Lower bounds from spin-reflection positivity for a C₁₃H₁₃ non-Kekulé triradical with one hexagon in the Pariser–Parr–Pople model

The molecule is C₁₃H₁₃, with the SMILES [CH2]C(=C)c1ccccc1C=C([CH2])[CH2]. Its 13 carbons, numbered in that order, have one π orbital each, and the 13 bonds are 1–2–3, 4–5–…–12, 2–4, 4–9 and 11–13. The Hamiltonian is H = −t Σ hᵢⱼ + U Σ nᵢ↑nᵢ↓ + Σ Vᵢⱼ(nᵢ − 1)(nⱼ − 1), where hᵢⱼ = Σσ (c†ᵢσ cⱼσ + h.c.) hops along a bond. Here t = 2.4 eV and U = 11.26 eV. The geometry is idealized as flat, with bonds of 1.4 Å, regular rings, radial bonds from the rings and 120° angles in the chains; 1–2–4–5, 4–9–10–11 and 9–10–11–13 are trans. The last sum has each pair of atoms once. At r Å apart, Vᵢⱼ is Ohno's form U/√(1 + (Ur/14.4)²) rounded to 0.01 eV, which at the shortest distances gives 7.59 eV at 1.40 Å, 5.25 eV at 2.425 Å and 4.68 eV at 2.80 Å.

E(M) is the lowest energy of this finite lattice model with 13 π electrons and Sᶻ = M, that is, with total spin at least M. We certify these energies and the spin gap.

Bounds are rounded outwards (lower ones down, upper ones up), unless marked ≈. Differences and percentages come from the printed numbers, and errors marked < are rounded up.

Atoms 1, 3, 4, 6, 8, 10, 12 and 13 form one sublattice, against five in the other, and we start from half the difference, M = 3/2. Exchange particles and holes for the down spins, with a sign on one sublattice. A state becomes a 1287×1287 matrix W, indexed by the occupations a of eight up electrons and b of eight down holes. H acts as L(W) = TW + WT + D∘W, where T is the spinless hopping, ∘ multiplies entries, and D(a, b) = ½Σᵢⱼ Vᵢⱼ(aᵢ − bᵢ)(aⱼ − bⱼ) with Vᵢᵢ = 11.26 eV. Moving one electron from atom 1 to 2 costs D = 11.26 − 7.59 = 3.67 eV. The matrix V has no eigenvalue below 1.63 eV, so the cross term −a·Vb is minus a Gram matrix.

Replacing a Hermitian W by |W| can't raise that term and changes no other, so some lowest state has W₀ ⪰ 0 (Lieb). If W ≻ 0 and L(W) ⪰ eW, then E(3/2) tr(W₀W) = tr(W₀L(W)) ≥ e tr(W₀W). This matrix form of Barta's bound needs only 1287×1287 factorizations for 1,656,369 amplitudes. The Hückel levels are ±5.536, ±4.305, ±3.800, ±2.674, ±2.027 and 0 (three times) eV. W = 1 has L(W) = 2T, so the lowest eight give e ≈ 2×(−18.342) = −36.684 eV. The best determinant found gives −25.25246 eV and a converged Lanczos vector −26.52586 eV. Errors below are measured from the latter, as shares of the correlation energy between the two, 1.27340 eV.

The matrix exp(−βT) is a projected spin-density-wave state, and multiplying its entries by exp(−gD), a Jastrow factor, keeps it positive (β and g are in 1/eV). With tr W² = 1 and δ = 10⁻⁷ added to the diagonal, the largest e and the Rayleigh quotient bracket E(3/2) (a dash is below −100):

β | g = 0 | g = 0.05 | g = 0.07
0.5 | [–, −24.5] | [−30.9, −24.9] | [−27.7, −24.7]
1 | [–, −24.7] | [−57, −26.02] | [−42, −26.21]
3 | [–, −24.4] | [–, −25.95] | [–, −26.22]

The best lower bound here, at β = 0.5 and g = 0.07, errs by 92%, and the best upper bound, at β = 3 and g = 0.07, by 24%. The latter state's own lower bound is worse than that of W = 1. Lanczos vectors grown from W = 1 needn't be positive, so δ is tuned for their lower bounds.

steps | least eigenvalue of W | δ | E(3/2) ≥ | error | E(3/2) ≤ | error
8 | −0.01 | 0.1 | −28.12 | 125% | −25.234 | 101%
16 | −0.007 | 0.1 | −31.86 | 419% | −26.5202 | 0.44%
32 | −7×10⁻⁶ | 10⁻⁴ | −27.14 | 48% | −26.52586 | <0.0008%

After 100 Lanczos steps, W's eigenvalues begin 0.939, 0.163, 0.122, 0.113 and 0.109, and 103 of the 1287 are below 10⁻⁷. With δ = 10⁻⁹ it proves −26.52588 ≤ E(3/2) ≤ −26.52586 eV, in 17 s. Other sectors go the same way.

M | size of W | free electrons | E(M) ≥ | E(M) ≤ | E(M) − E(M − 1)
1/2 | 1716 | −36.684 | −26.5259 | −26.5258 | –
3/2 | 1287 | −36.684 | −26.5259 | −26.5258 | [−0.0001, 0.0001]
5/2 | 715 | −32.630 | −23.3379 | −23.3378 | [3.1879, 3.1881]
7/2 | 286 | −27.282 | −19.0177 | −19.0176 | [4.3201, 4.3203]
9/2 | 78 | −19.682 | −13.5994 | −13.5993 | [5.4182, 5.4184]
11/2 | 13 | −11.072 | −7.4664 | −7.4663 | [6.1329, 6.1331]
13/2 | 1 | 0.000 | 0.0000 | 0.0000 | [7.4663, 7.4664]

So E(3/2) belongs to a quartet, no state lies more than 0.0001 eV below it, and the lowest state of higher spin is 3.1879 to 3.1881 eV above it, against 4.054 eV for free electrons.